Temple's bound as a function of the coupling for a linear rotor in an axial field

(a) A linear rotor has H = L² + V with V = gP and P = cos θ − 2 cos²θ, in units of its rotational constant. E₀ is its lowest energy with L_z = 1. Enclose E₀ by explicit functions of a small g ≥ 0.
(b) As in (a), with P = cos θ − 4 cos²θ.

Bounds are rounded outwards (lower ones down, upper ones up). Percentage gaps come from the rounded numbers as printed.

(a) Writing ψ = f(θ) sin θ e^(iϕ) turns H into −∇² + V on f, where ∇²f = f″ + 3f′ cot θ, with weight sin³θ, and V gains the constant 2. Put c = cos θ ∈ [−1, 1].

At g = 0, φ = 1 has energy 2 and the next level is 6. As
  P + 3 = −2c² + c + 3 = (c + 1)(3 − 2c) ≥ 0
the next level stays at or above 6 − 3g. Averaging over the normalized measure, ⟨cⁿ⁺²⟩/⟨cⁿ⟩ = (n + 1)/(n + 5) and odd moments vanish, so ⟨c²⟩ = 1/5, ⟨c⁴⟩ = 3/35, ⟨c⁶⟩ = 1/21 and ⟨c⁸⟩ = 1/33. Then
  ⟨P⟩ = ⟨−2c² + c⟩ = −2/5
  ⟨P²⟩ = ⟨4c⁴ − 4c³ + c²⟩ = 12/35 + 1/5 = 19/35
so for g < 20/13, Temple's inequality puts E₀ between η = 2 − 2g/5 and η − (67/175)g²/(4 − 13g/5).

The state f = (1 + gh)φ with h = c²/5 − c/4 − 1/25 has ⟨h⟩ = 0 and cancels the first order, leaving (H − η)f = g²Rφ with R = (P + 2/5)h = −2c⁴/5 + 7c³/10 − 9c²/100 − 7c/50 − 2/125. Here
  ⟨h²⟩ = ⟨c⁴/25 − c³/10 + 93c²/2000 + c/50 + 1/625⟩ = 3/875 + 93/10000 + 1/625 = 1003/70000
  ⟨R⟩ = ⟨−2c⁴/5 + 7c³/10 − 9c²/100 − 7c/50 − 2/125⟩ = −6/175 − 9/500 − 2/125 = −239/3500
  ⟨hR⟩ = ⟨−2c⁶/25 + 6c⁵/25 − 177c⁴/1000 − 67c³/2000 + 177c²/5000 + 6c/625 + 2/3125⟩ = −2/525 − 531/35000 + 177/25000 + 2/3125 = −739/65625
  ⟨R²⟩ = ⟨4c⁸/25 − 14c⁷/25 + 281c⁶/500 − 7c⁵/500 − 1751c⁴/10000 + 7c³/2500 + 281c²/12500 + 14c/3125 + 4/15625⟩ = 4/825 + 281/10500 − 5253/350000 + 281/62500 + 4/15625 = 58723/2750000
So the squared norm is N = 1 + 1003g²/70000, and the form of H − η is q = −239g²/3500 − 739g³/65625. With Δ = 4 − 13g/5, Temple's inequality reads (Δq − g⁴⟨R²⟩)/(ΔN − q) ≤ E₀ − η ≤ q/N while ΔN > q, that is
  (−239g²/875 + 34781g³/262500 + 457649g⁴/57750000)/(4 − 13g/5 + 157g²/1250 − 3899g³/150000) ≤ E₀ − η ≤ (−239g²/3500 − 739g³/65625)/(1 + 1003g²/70000)
Both sides start with the second-order term −239g²/3500.

At three couplings, the last bounds on E₀ and their gap as a share of the second-order term are
g | lower | upper | numerical (uncertified) | size of that term | gap
1/7 | 1.9414292 | 1.9414312 | 1.9414302 | 0.00139 | 0.14%
1/3 | 1.858611 | 1.858676 | 1.858648 | 0.00759 | 0.86%
2/3 | 1.69852 | 1.69987 | 1.69942 | 0.0303 | 4.5%

(b) At g = 0, φ = 1 has energy 2 and the next level is 6. As
  P + 5 = −4c² + c + 5 = (c + 1)(5 − 4c) ≥ 0
the next level stays at or above 6 − 5g. Averaging over the normalized measure, ⟨cⁿ⁺²⟩/⟨cⁿ⟩ = (n + 1)/(n + 5) and odd moments vanish, so ⟨c²⟩ = 1/5, ⟨c⁴⟩ = 3/35, ⟨c⁶⟩ = 1/21 and ⟨c⁸⟩ = 1/33. Then
  ⟨P⟩ = ⟨−4c² + c⟩ = −4/5
  ⟨P²⟩ = ⟨16c⁴ − 8c³ + c²⟩ = 48/35 + 1/5 = 11/7
so for g < 20/21, Temple's inequality puts E₀ between η = 2 − 4g/5 and η − (163/175)g²/(4 − 21g/5).

The state f = (1 + gh)φ with h = 2c²/5 − c/4 − 2/25 has ⟨h⟩ = 0 and cancels the first order, leaving (H − η)f = g²Rφ with R = (P + 4/5)h = −8c⁴/5 + 7c³/5 + 39c²/100 − 7c/25 − 8/125. Here
  ⟨h²⟩ = ⟨4c⁴/25 − c³/5 − 3c²/2000 + c/25 + 4/625⟩ = 12/875 − 3/10000 + 4/625 = 1387/70000
  ⟨R⟩ = ⟨−8c⁴/5 + 7c³/5 + 39c²/100 − 7c/25 − 8/125⟩ = −24/175 + 39/500 − 8/125 = −431/3500
  ⟨hR⟩ = ⟨−16c⁶/25 + 24c⁵/25 − 33c⁴/500 − 643c³/2000 + 33c²/2500 + 24c/625 + 16/3125⟩ = −16/525 − 99/17500 + 33/12500 + 16/3125 = −266/9375
  ⟨R²⟩ = ⟨64c⁸/25 − 112c⁷/25 + 89c⁶/125 + 497c⁵/250 − 4271c⁴/10000 − 497c³/1250 + 89c²/3125 + 112c/3125 + 64/15625⟩ = 64/825 + 89/2625 − 12813/350000 + 89/15625 + 64/15625 = 1629781/19250000
So the squared norm is N = 1 + 1387g²/70000, and the form of H − η is q = −431g²/3500 − 266g³/9375. With Δ = 4 − 21g/5, Temple's inequality reads (Δq − g⁴⟨R²⟩)/(ΔN − q) ≤ E₀ − η ≤ q/N while ΔN > q, that is
  (−431g²/875 + 15139g³/37500 + 664203g⁴/19250000)/(4 − 21g/5 + 253g²/1250 − 8227g³/150000) ≤ E₀ − η ≤ (−431g²/3500 − 266g³/9375)/(1 + 1387g²/70000)
Both sides start with the second-order term −431g²/3500.

At three couplings, the last bounds on E₀ and their gap as a share of the second-order term are
g | lower | upper | numerical (uncertified) | size of that term | gap
1/11 | 1.9262325 | 1.9262339 | 1.9262333 | 0.00102 | 0.14%
1/4 | 1.791780 | 1.791871 | 1.791835 | 0.00770 | 1.2%
1/2 | 1.56371 | 1.56584 | 1.56526 | 0.0308 | 6.9%